Sum-rule bounds on the π polarizability of thiopyrylium

Thiopyrylium, C₅H₅S⁺, is the planar ring S–CH–CH–CH–CH–CH, numbered 1 to 6 in that order. The ring atoms lie on a circle in the yz plane, with z pointing from its centre to S1 and numbers increasing from +z towards +y, and outside bonds are radial. Its bonds, and their symmetric copies, are S1–C2 = 1.69, C2–C3 = 1.39, C3–C4 = 1.40 and C–H = 1.09 Å. Ĥ is the Coulomb Hamiltonian of 6 π electrons (44 more are frozen) in 6 orbitals: π₁² π₂² π₃² of Hartree–Fock (RHF) in cc-pVDZ, and the 3 virtual π combinations closest to the STO-3G space. Its rounded integrals define a finite-basis problem, not the continuum one. Energies are in Eh, with totals counted from E(RHF) = −589.526 Eh. The Fock levels are π₁ −0.734 (33% on S1), π₂ −0.587 (40% on S1), π₃ −0.575 (28% each on C2 and C6), π₄ −0.097 (29% on C4), π₅ 0.009 (28% each on C3 and C5) and π₆ 0.198 (30% on C4). Percentages are uncertified weights of orbitals on atoms and, below, of vectors in excitations i → a of the RHF determinant (only the largest are listed).

ψ is the lowest of 95 ¹A₁ states (in C₂v). An excited state n, at ω above it, has strength s = |⟨n|Z|ψ⟩|², where Z sums the electrons' coordinates. Bound α_zz = 2Σs/ω, and likewise α_yy, in atomic units, from the sums m_k = Σsωᵏ, which are expectation values in ψ, and a sharp floor under ω. Bounds are rounded outwards. Widths are taken from the printed bounds; other table entries, intermediate steps and diagnostics use unrounded values.

Z takes ψ into 94 excited ¹A₁ states, as 53% π₂ → π₄ and 36% π₃ → π₅. The lowest (72% π₂ → π₄) has ω ≥ Δ = 0.275. Both ψ and Δ come from an untimed diagonalization, and are then verified. The sums are m₀ = 5.34276, m₁ = 1.97165, m₂ = 0.789631 and m₃ = 0.350584. Putting every ω at Δ gives Unsöld's α_zz ≤ 2m₀/Δ = 10.686/0.275 ≈ 38.9. The mean is a₁ = m₁/m₀ = 0.36903, so by convexity α_zz ≥ 10.686/0.36903 ≈ 28.9. With the variance b₁² = m₂/m₀ − a₁² ≈ 0.01161, the worst case is a 2×2 matrix with elements a₁, b₁ and a* that has one level at Δ. That needs a* = 0.275 + 0.01161/(0.36903 − 0.275) ≈ 0.3985, so α_zz ≤ 10.686/(0.36903 − 0.01161/0.3985) ≈ 31.5. From m₃ the true element is a₂ ≈ 0.5851, and 10.686/(0.36903 − 0.01161/0.5851) ≈ 30.60 is a lower bound again. In general the sums through m_2k fix k Lanczos steps, and α_zz = 2m₀/(a₁ − b₁²/(a₂ − b₂²/…)). As the derivatives of 1/ω alternate in sign, this is too low when cut off after a_k (Gauss), and too high when closed by the a* that puts a pole at Δ (Radau):
k | a_k | b_k | a* | α_zz ≥ | ≤ | width/middle
1 | 0.3690 | 0.1078 | 0.3985 | 28.9 | 31.5 | 8.6%
2 | 0.5851 | 0.2460 | 0.5994 | 30.60 | 30.97 | 1.2%
3 | 0.9411 | 0.3469 | 0.6272 | 30.817 | 30.883 | 0.21%
4 | 0.9931 | 0.5035 | 0.9679 | 30.854 | 30.871 | 0.055%
5 | 1.246 | 0.4451 | 0.9882 | 30.8659 | 30.8691 | 0.010%

The 5 steps take 0.3 ms. At k = 2, Gauss puts the rounded strengths 4.563 at 0.324 and 0.780 at 0.630, and Radau 2.429 at 0.275, 2.781 at 0.428 and 0.133 at 0.850. The uncertified spectrum's main lines are 1.72 at 0.275 (72% π₂ → π₄), 1.06 at 0.327 (40% π₁ → π₄) and 1.62 at 0.382 (53% π₃ → π₅). Radau's pole at Δ gives 57% of its bound, and the real level 40% of α_zz. The upper side has 27% of the unrounded slack. The oscillator strengths sum to 2m₁ = 3.94, against 6 active electrons.

Y takes ψ into 80 excited ¹B₂ states, as 56% π₃ → π₄ and 34% π₂ → π₅. The lowest (57% π₃ → π₄) has ω ≥ Δ = 0.230. Here m₀ = 4.764, so α_yy ≤ 9.527/0.230 ≈ 41.5, and then:
k | a_k | b_k | a* | α_yy ≥ | ≤ | width/middle
1 | 0.3826 | 0.09535 | 0.2896 | 24.8 | 27.2 | 9.2%
2 | 0.6101 | 0.3140 | 0.5376 | 25.90 | 26.37 | 1.8%
3 | 0.8169 | 0.3717 | 0.7247 | 26.16 | 26.28 | 0.46%
4 | 1.049 | 0.4487 | 0.8510 | 26.236 | 26.263 | 0.10%

By each table's last row, the difference α_zz − α_yy lies in [4.6029, 4.6331], and its sign is settled at k = 1. At a frequency ν < 0.275, 2/ω becomes 1/(ω − ν) + 1/(ω + ν). At k = 5, the ν² coefficient of α_zz lies in [294.84, 295.54], and α_zz(ν) in:
ν | k = 1 | k = 2 | k = 5
0.083 | [30.4, 34.0] | [32.61, 33.25] | [33.059, 33.070]
0.17 | [36.7, 46.4] | [41.4, 44.4] | [43.34, 43.48]
0.25 | [53.5, 139.8] | [72.1, 121.9] | [96.8, 108.0]